How small can Sn³⁴⁺ be?

Sn³⁴⁺ (sulfur-like tin) has 16 electrons and a fixed nucleus, with H = Σᵢ(−½∇ᵢ² − 50/rᵢ) + W (continuum, nonrelativistic, atomic units), where W sums 1/rᵢⱼ over 120 pairs. What do bounds on energies prove about ⟨Σrᵢ⟩, ⟨Σrᵢ²⟩ and ⟨Σ1/rᵢ²⟩ in an exact ground state, of energy E?

Bounds are rounded outwards (lower ones down, upper ones up), as are the two percentages that pin ⟨Σ1/rᵢ²⟩. The gap and percentages come from the printed numbers.

The Hartree–Fock determinant [Ne] 3s² 3p⁴ ³P gives E ≤ −5113.9. So for an observable A and any number t, a lower bound L on H + tA gives, in the ground state, t⟨A⟩ ≥ L − E ≥ L + 5113.9. Smearing the 16 electrons to Gaussians of width s lowers their repulsion, and their difference from a screening charge (charges q shaped like exp(−r²/a²)) has a positive Coulomb energy. Dropping that square gives Onsager's inequality W ≥ Σᵢu(rᵢ) − D, with u(r) = maxₛ[Σq erf(r/√(a² + s²))/r − 1/(√(2π)s)] and D = ΣΣqq′/√(π(a² + a′²)). That leaves independent electrons, whose lowest levels we add up. At t = 0, (q, a) = (1.9, 0.031), (6.7, 0.092), (7.3, 0.27) gives D ≤ 718.89 (the unrounded sum of self-energies near 46.5, 195, 78.7 and cross terms near 148, 57.6, 193). At a few radii, with one term for each Gaussian and the smeared electron's self-energy last, adding the terms as rounded:

r | best s | u(r) | screened charge 50 − ru
0.02 | 0.022 | 52 + 79 + 30 − 18 = 143 | 47.1
0.05 | 0.031 | 33.9 + 71.5 + 30.0 − 12.9 = 122.5 | 43.9
0.1 | 0.048 | 18.7 + 55.4 + 28.8 − 8.3 = 94.6 | 40.5
0.2 | 0.089 | 9.5 + 32.6 + 24.8 − 4.5 = 62.4 | 37.5
0.5 | 0.23 | 3.79 + 13.34 + 13.93 − 1.73 = 29.33 | 35.3

Lower bounds on the filled levels of −½∇² − 50/r + u are 1s² −1114.43, 2s² −224.48, 2p⁶ −216.36, 3s² −86.43, 3p⁴ −83.37, so E ≥ −4482.32 − 718.89 ≥ −5201.3. That gap, 87.4 or 1.7% of the upper bound's size, gets divided by t, so t can't be small, while a large t distorts the atom.

The virial theorem puts the kinetic energy at T ≤ 5201.3. Hardy's inequality gives ⟨Σ1/rᵢ²⟩ ≤ 8T ≤ 41611. Filling oscillator shells, 2 × 1.5 + 6 × 2.5 + 8 × 3.5 = 46, gives ⟨Σrᵢ²⟩ ≥ 46²/2T ≥ 0.203. Filling hydrogenic ones gives ⟨Σ1/rᵢ⟩ ≤ 2√((2/2 + 8/8 + 6/18)T) ≤ 221, so ⟨Σrᵢ⟩ ≥ 16²/221 ≥ 1.15. Adding tA to the one-electron potential, and refitting the screening, gives, around the best t:

A | t | L | ⟨A⟩
Σ1/rᵢ² | −0.015 | −5402.3 | ≤ 19227
Σ1/rᵢ² | −0.03 | −5635.7 | ≤ 17394
Σ1/rᵢ² | −0.07 | −6527.0 | ≤ 20188
Σ1/rᵢ² | 0.02 | −4971.3 | ≥ 7130
Σ1/rᵢ² | 0.05 | −4686.8 | ≥ 8542
Σ1/rᵢ² | 0.1 | −4320.2 | ≥ 7937
Σrᵢ | 150 | −4808.6 | ≥ 2.03
Σrᵢ | 300 | −4478.0 | ≥ 2.11
Σrᵢ | 700 | −3677.4 | ≥ 2.05
Σrᵢ² | 300 | −5012.5 | ≥ 0.338
Σrᵢ² | 700 | −4847.8 | ≥ 0.380
Σrᵢ² | 1500 | −4571.3 | ≥ 0.361

With the term 700r², (q, a) = (1.7, 0.03), (6.3, 0.091), (8, 0.18) gives D ≤ 846.46 and, per electron, the lower bounds 1s² −1102.76, 2s² −202.46, 2p⁶ −197.00, 3d⁶ −34.81, so H + tA ≥ −4001.30 − 846.46 ≥ −4847.8. Hence ⟨Σrᵢ²⟩ ≥ (−4847.8 + 5113.9)/700 ≥ 0.380. Compared with t = 0, this filling has 6 more in 3d, with 2 fewer in 3s and 4 fewer in 3p.

With the term 300r, (q, a) = (1.8, 0.03), (6.6, 0.092), (7.6, 0.18) gives D ≤ 863.11 and, per electron, the lower bounds 1s² −1091.83, 2s² −176.96, 2p⁶ −173.74, 3d⁶ −5.80, so H + tA ≥ −3614.82 − 863.11 ≥ −4478.0. Hence ⟨Σrᵢ⟩ ≥ (−4478.0 + 5113.9)/300 ≥ 2.11.

The term −0.03/r² lowers the effective l of s states to √(¼ − 0.06) − ½ = −0.064. Then (q, a) = (1.8, 0.028), (6.6, 0.088), (7.4, 0.26) gives D ≤ 731.08 and, per electron, the lower bounds 1s² −1286.43, 2s² −242.17, 2p⁶ −221.16, 3s² −90.89, 3p⁴ −84.67, so H + tA ≥ −4904.62 − 731.08 ≥ −5635.7. Hence ⟨Σ1/rᵢ²⟩ ≤ (−5635.7 + 5113.9)/(−0.03) ≤ 17394.

For comparison, per electron in the determinant's (not canonical) orbitals:

subshell | ⟨1/r²⟩ | ⟨r⟩ | ⟨r²⟩
1s | 4914 | 0.0304 | 0.00124
2s | 534 | 0.130 | 0.0197
2p | 176 | 0.110 | 0.0148
3s | 131 | 0.316 | 0.113
3p | 43.1 | 0.302 | 0.105
sum over all 16 | 12386 | 2.82 | 0.777

So ⟨Σ1/rᵢ²⟩, of which 1s supplies 79%, is pinned between 68% and 141% of the determinant's value. The bound on ⟨Σrᵢ⟩ reaches 75% (from T alone, 41%), and that on ⟨Σrᵢ²⟩, of which 3p supplies 54%, reaches 49% (from T alone, 26%). Neither gets an upper bound, since for t < 0 the energy is unbounded below.